Ground-state bootstrap of a soft mode with three components

On the whole of ℝ³, with ħ = 1, H = ½(p_x² + p_y² + p_z²) + V and
  V = −0.5(x² + y² + z²) + 0.5(x² + y² + z²)² + 0.25(x²y² + x²z² + y²z²) − 2x.
Bound the ground energy E₀ on both sides.

Bounds, including derived ones, are rounded outwards (lower ones down, upper ones up). Widths and growth factors come from the printed numbers, and keep two significant digits.

Expanded, V = 0.5x⁴ + 1.25x²y² + 1.25x²z² + 0.5y⁴ + 1.25y²z² + 0.5z⁴ − 0.5x² − 0.5y² − 0.5z² − 2x. The ground state is invariant under z → −z, y → −y and (y, z) → (z, y). The partial derivatives of V are
  V_x = 2x³ + 2.5xy² + 2.5xz² − x − 2
  V_y = 2.5x²y + 2y³ + 2.5yz² − y
  V_z = 2.5x²z + 2.5y²z + 2z³ − z
Stationarity, ⟨[H, O]⟩ = 0, gives
  O = xp_x: ⟨p_x²⟩ = 2⟨x⁴⟩ + 2.5⟨x²y²⟩ + 2.5⟨x²z²⟩ − ⟨x²⟩ − 2⟨x⟩
  O = yp_y: ⟨p_y²⟩ = 2.5⟨x²y²⟩ + 2⟨y⁴⟩ + 2.5⟨y²z²⟩ − ⟨y²⟩
  O = p_x: 2⟨x³⟩ + 2.5⟨xy²⟩ + 2.5⟨xz²⟩ − ⟨x⟩ − 2 = 0
So E₀ = ⟨ε⟩, with ε = 1.5x⁴ + 3.75x²y² + 3.75x²z² + 1.5y⁴ + 3.75y²z² + 1.5z⁴ − x² − y² − z² − 3x.

Every state has ⟨O†O⟩ ≥ 0, and the ground state also has ⟨O†[H, O]⟩ ≥ 0, as O cannot lower its energy. For O = ∂_x + W, with a polynomial W, these are ⟨P⟩ ≥ 0 and ⟨N⟩ ≥ 0, where
  P = xV_x + W² − W_x, N = ½V_xx − 2WV_x + 0.5|∇W|², and likewise in the other variables.

From below:
  O = ∂_x − 1.5 + 0.9x + 0.7x² + 0.7y² + 0.7z²: P₁ = 2.49x⁴ + 3.48x²y² + 3.48x²z² + 0.49y⁴ + 0.98y²z² + 0.49z⁴ + 1.26x³ + 1.26xy² + 1.26xz² − 2.29x² − 2.1y² − 2.1z² − 6.1x + 1.35
  O = ∂_y + 1.2y + 0.2xy: P₂ = 2.54x²y² + 2y⁴ + 2.5y²z² + 0.48xy² + 0.44y² − 0.2x − 1.2
  O = ∂_z + 1.2z + 0.2xz: P₃ = 2.54x²z² + 2.5y²z² + 2z⁴ + 0.48xz² + 0.44z² − 0.2x − 1.2
  ε − 0.5P₁ − 0.5P₂ − 0.5P₃ = 0.255x⁴ + 0.74x²y² + 0.74x²z² + 0.255y⁴ + 0.76y²z² + 0.255z⁴ − 0.63x³ − 0.87xy² − 0.87xz² + 0.145x² − 0.17y² − 0.17z² + 0.25x + 0.525
This equals 0.38 + 0.33y²z² + Σ vᵀGv, where the positive pivots of G's Gaussian elimination show that it is a sum of squares:
  v = (z², y², x², x, 1), G = [0.255, 0.215, 0.22, −0.245, −0.16; 0.215, 0.255, 0.22, −0.245, −0.16; 0.22, 0.22, 0.255, −0.315, −0.14; −0.245, −0.245, −0.315, 0.425, 0.125; −0.16, −0.16, −0.14, 0.125, 0.145], pivots ≈ 0.26, 0.074, 0.049, 0.020, 0.0036
  v = (xy, y), G = [0.3, −0.19; −0.19, 0.15], pivots ≈ 0.30, 0.030
  v = (xz, z), G = [0.3, −0.19; −0.19, 0.15], pivots ≈ 0.30, 0.030
Hence E₀ ≥ 0.38.

From above:
  O = ∂_x + 2.4x: N₄ = −9.6x⁴ − 12x²y² − 12x²z² + 7.8x² + 1.25y² + 1.25z² + 9.6x + 2.38
  O = ∂_y + 2.1y: N₅ = −10.5x²y² − 8.4y⁴ − 10.5y²z² + 1.25x² + 7.2y² + 1.25z² + 1.705
  O = ∂_z + 2.1z: N₆ = −10.5x²z² − 10.5y²z² − 8.4z⁴ + 1.25x² + 1.25y² + 7.2z² + 1.705
  −ε − 0.24N₄ − 0.25N₅ − 0.25N₆ − 0.54V_x = 0.804x⁴ + 1.755x²y² + 1.755x²z² + 0.6y⁴ + 1.5y²z² + 0.6z⁴ − 1.08x³ − 1.35xy² − 1.35xz² − 1.497x² − 1.4125y² − 1.4125z² + 1.236x − 0.3437
This equals −1.46 + 0.37y²z² + Σ vᵀGv:
  v = (z², y², x², x, 1), G = [0.6, 0.565, 0.674, −0.449, −0.78875; 0.565, 0.6, 0.674, −0.449, −0.78875; 0.674, 0.674, 0.804, −0.54, −0.933; −0.449, −0.449, −0.54, 0.369, 0.618; −0.78875, −0.78875, −0.933, 0.618, 1.1163], pivots ≈ 0.60, 0.068, 0.024, 0.0055, 0.022
  v = (xy, y), G = [0.407, −0.226; −0.226, 0.165], pivots ≈ 0.41, 0.040
  v = (xz, z), G = [0.407, −0.226; −0.226, 0.165], pivots ≈ 0.41, 0.040
Hence E₀ ≤ 1.46.

Give weight 1 to x, y and z and weight 2 to each momentum. Both conditions, for all O up to a total weight, and stationarity, for products of two such O, form a semidefinite program in the moments. Its least and greatest ⟨H⟩ bound E₀, and its duals are checked exactly. The width between the bounds is relative to the zero-point energy, E₀ − min V ≈ 2.79.

constraints | free moments | lower | upper | width | seconds
⟨V⟩ with position moments only | 9 | −2.0876 | none | — | 0.03
weight 2, without ⟨O†[H, O]⟩ ≥ 0 | 8 | 0.45 | none | — | 0.05
weight 2 (13 operators) | 11 | 0.45 | 1.35 | 0.32 | 0.08
weight 3 (32 operators) | 28 | 0.6986 | 0.729 | 0.011 | 0.2
weight 4 (71 operators) | 52 | 0.704881 | 0.70525 | 1.3×10⁻⁴ | 0.8
weight 5 (140 operators) | 97 | 0.70491035 | 0.70491079 | 1.6×10⁻⁷ | 3

Trial states give E₀ ≤ 0.742 (Hartree product) and E₀ ≤ 0.70491042 (24 oscillator states a variable). The bootstrap's upper bound passes the first at weight 3.

With constraints left out at weight 4, each bound's distance from the opposite end of the best interval, [0.70491035, 0.70491042], grows by the factor in brackets:

restriction | lower | upper
momenta appear in no product | 0.687 (×610) | 1.23 (×1500)
no product of two momenta | 0.70478 (×4.4) | 0.70562 (×2.1)
⟨O†O⟩ only without momenta | 0.55 (×5300) | 0.725 (×59)
⟨O†[H, O]⟩ ≥ 0 only to weight 3, stationarity kept | 0.7000 (×170) | 0.728 (×68)
no O of weight 4 acts on x | 0.7028 (×72) | 0.7147 (×29)

The same constraints bound other means. The further columns are uncertified.

mean of | certified at weight 4 | a loose optimum at weight 2, without ⟨O†[H, O]⟩ ≥ 0 | Hartree product state
x | [0.72020, 0.72059] | 0.62 | 0.71
x² | [0.76722, 0.76760] | 0.66 | 0.75
y² | [0.29103, 0.29118] | 0.36 | 0.28
x²y² | [0.19699, 0.19722] | 0.14 | 0.21
y²z² | [0.07918, 0.07943] | 0 within 10⁻⁴ | 0.079
x⁴ | [1.14239, 1.14329] | 1.06 | 1.10
p_x² | [1.06257, 1.06342] | 0.91 | 1.07

The covariance of x² and y² is in [−0.02652, −0.02606], so they are anticorrelated. O = y − 0.15xy − 0.02x²y − 0.04y³ − 0.05yz² has zero mean, ⟨O[H, O]⟩ ≤ 0.3518 and ⟨O²⟩ ≥ 0.2078, so E₁ − E₀ ≤ 1.693 (diagonalization gives 1.690). The variance of y is at least 0.291, so the dipole sum rule makes its polarizability at least 4 × 0.291² ≥ 0.338.